Cluster expansion of a lattice gas on the spinel cation lattice: how to share the energy among clusters

The infinite spinel cation lattice has sites (1,1,−3), (3,−1,−1) of type A and (0,0,0), (2,2,0), (2,0,2), (0,2,2) of type B, repeated with periods (4,4,0), (4,0,4) and (0,4,4), with metric R² = x² + y² + z². Each site has an occupation n = 0 or 1, and H = Σ V nᵢnⱼ + Σ W nᵢnⱼnₖ − Σ μ nᵢ, counting each pair once, with couplings labelled by symmetry class. W₁ acts on every image of the equilateral triangle (0,0,0), (2,2,0), (2,0,2) (4/3 per site). W₂ acts on every image of the triangle (0,0,0), (−3,1,1), (0,2,2) (2 per site).

class | R² | example | pairs per site
1 | 8 | (0,0,0) to (2,2,0), B–B | 2
2 | 11 | (−3,1,1) to (0,0,0), A–B | 4

Bound the ground-state energy per site, E₀, for (V₁, V₂, W₁, W₂, μ) = (3, 1, 1, −1, 6), (6, −4, −1, 2, 4) and (8, 1, −4, 1, 16).

With spatial averages θ = ⟨n⟩, P = ⟨nᵢnⱼ⟩ and T = ⟨nᵢnⱼnₖ⟩, the energy per site is E = 2V₁P₁ + 4V₂P₂ + (4/3)W₁T₁ + 2W₂T₂ − (1/3)μθ_A − (2/3)μθ_B. If a cluster's energy ε averages to E over its symmetry images, then E₀ ≥ min ε. Equal shares divide each coefficient by the number of such terms in the cluster. Optimized shares, from a linear program, move weight between terms that are congruent under the lattice's symmetries. Consistent marginals also allow differences of congruent products that are not in H, which average to zero too. Every bound is checked exactly on all states. The clusters need not be nested, and a site's letter also stands for its value.

sites | cluster | terms in θ_A, θ_B, P₁, P₂, T₁, T₂ | states up to symmetry
5 | a (0,0,0), b (2,2,0), c (−3,1,1), d (2,0,2), e (0,2,2) | 1, 4, 6, 2, 4, 1 | 18
7 | a (1,1,−3), b (0,0,0), c (2,2,0), d (1,−3,1), e (−3,1,1), f (2,0,2), g (0,2,2) | 3, 4, 6, 6, 4, 3 | 40
10 | a (1,1,−3), b (0,0,0), c (2,2,0), d (1,−3,1), e (−3,1,1), f (5,1,1), g (1,5,1), k (2,0,2), l (0,2,2), m (1,1,5) | 6, 4, 6, 12, 4, 6 | 90
13 | a (1,1,−3), b (0,−2,−2), c (−2,0,−2), d (3,−1,−1), e (−1,3,−1), f (−2,−2,0), g (0,0,0), k (2,2,0), l (1,−3,1), m (−3,1,1), o (2,0,2), p (0,2,2), r (−1,−1,3) | 6, 7, 12, 24, 8, 6 | 860

The 5-site cluster can be checked by hand. The table below lists its states up to symmetry, with their sums of the terms in θ_A, θ_B, P₁, P₂, T₁, T₂, and their energies.
For (3, 1, 1, −1, 6), equal shares for (θ_A, θ_B, P₁, P₂, T₁, T₂) are (−2, −1, 1, 2, 1/3, −2), which gives ε₁ ≥ −3. Adding −(a + e) + (b + d) − (1/4)(ab + ad + be + de) + ae, which averages to 0, gives ε₁′ ≥ −2.
For (6, −4, −1, 2, 4), equal shares are (−4/3, −2/3, 2, −8, −1/3, 4), which gives ε₂ ≥ −38/3. Adding (11/3)(a + e) − (11/3)(b + d) + (2/3)(ab + ad + be + de) − (8/3)ae, which averages to 0, gives ε₂′ ≥ −8.
For (8, 1, −4, 1, 16), equal shares are (−16/3, −8/3, 8/3, 2, −4/3, 2), which gives ε₃ ≥ −8. Adding −(a + e) + (b + d), which averages to 0, gives ε₃′ ≥ −7.

abcde | sums of its terms | 3ε₁ | 12ε₁′ | 3ε₂ | 3ε₂′ | 3ε₃ | 3ε₃′
00000 | 0, 0, 0, 0, 0, 0 | 0 | 0 | 0 | 0 | 0 | 0
00001 | 0, 1, 0, 0, 0, 0 | −3 | −24 | −2 | 9 | −8 | −11
00010 | 0, 1, 0, 0, 0, 0 | −3 | 0 | −2 | −13 | −8 | −5
00011 | 0, 2, 1, 0, 0, 0 | −3 | −15 | 2 | 4 | −8 | −8
00100 | 1, 0, 0, 0, 0, 0 | −6 | −24 | −4 | −4 | −16 | −16
00101 | 1, 1, 0, 1, 0, 0 | −3 | −24 | −30 | −19 | −18 | −21
00110 | 1, 1, 0, 0, 0, 0 | −9 | −24 | −6 | −17 | −24 | −21
00111 | 1, 2, 1, 1, 0, 0 | −3 | −15 | −26 | −24 | −18 | −18
01010 | 0, 2, 1, 0, 0, 0 | −3 | 12 | 2 | −20 | −8 | −2
01011 | 0, 3, 3, 0, 1, 0 | 1 | 10 | 11 | 4 | −4 | −1
01110 | 1, 2, 1, 0, 0, 0 | −9 | −12 | −2 | −24 | −24 | −18
01111 | 1, 3, 3, 1, 1, 0 | 1 | 10 | −17 | −24 | −14 | −11
10001 | 0, 2, 1, 0, 0, 0 | −3 | −24 | 2 | 16 | −8 | −14
10011 | 0, 3, 3, 0, 1, 0 | 1 | −2 | 11 | 18 | −4 | −7
10101 | 1, 2, 1, 2, 0, 1 | −3 | −24 | −38 | −24 | −6 | −12
10111 | 1, 3, 3, 2, 1, 1 | 1 | −2 | −29 | −22 | −2 | −5
11011 | 0, 4, 6, 0, 4, 0 | 10 | 40 | 24 | 24 | 0 | 0
11111 | 1, 4, 6, 2, 4, 1 | 10 | 40 | −16 | −16 | 2 | 2

For (3, 1, 1, −1, 6), take particles on type A and vacancies on type B. Its moments (θ_A, θ_B, P₁, P₂, T₁, T₂) are (1, 0, 0, 0, 0, 0), so E₀ ≤ −2. The table gives a lowest state of each cluster under equal shares, and its lower bounds. Gaps, in brackets, are relative to the ordering energy (a uniformly random configuration’s energy minus this one’s), −7/12 + 2 = 17/12. Consistent marginals gain nothing over optimized shares on these clusters. An entry “same” repeats the bound to its left.

sites | lowest state | equal | optimized
5 | 00110 | −3 (71%) | −2
7 | 0011100 | −7/3 (24%) | −2
10 | 0011100001 | −2 | same
13 | 0011000111001 | −15/7 (10%) | −2

So E₀ = −2. On 5 sites equal shares pick 00110, which, averaged over the cluster's symmetries, gives ⟨b⟩ = 1/2 but ⟨a⟩ = 0, although these are congruent.

For (6, −4, −1, 2, 4), take vacancies only where z ≡ 2 mod 4 (6-site cell, space group Imma). Its moments are (1, 1/2, 1/6, 1/2, 0, 1/6), so E₀ ≤ −8. Gaps, in brackets, are relative to the ordering energy, −8/3 + 8 = 16/3. Consistent marginals gain nothing over optimized shares on these clusters.

sites | lowest state | equal | optimized
5 | 10101 | −38/3 (88%) | −8
7 | 1101100 | −10 (38%) | −8
10 | 1001111111 | −8 | same
13 | 1111110111111 | −209/21 (37%) | −8

So E₀ = −8.

For (8, 1, −4, 1, 16), take particles only where x + y − z ≡ 3, 4, 5 mod 8 (6-site cell, space group R-3m). Its moments are (1, 1/4, 0, 1/4, 0, 0), so E₀ ≤ −7. Gaps, in brackets, are relative to the ordering energy, −41/12 + 7 = 43/12. Consistent marginals gain nothing over optimized shares on these clusters.

sites | lowest state | equal | optimized
5 | 00110 | −8 (28%) | −7
7 | 1001101 | −22/3 (9.3%) | −7
10 | 1001111011 | −7 | same
13 | 1001110011011 | −155/21 (11%) | −7

So E₀ = −7.

The linear programs for the two largest clusters took 0.05 s on 10 sites and 0.3 s on 13 sites.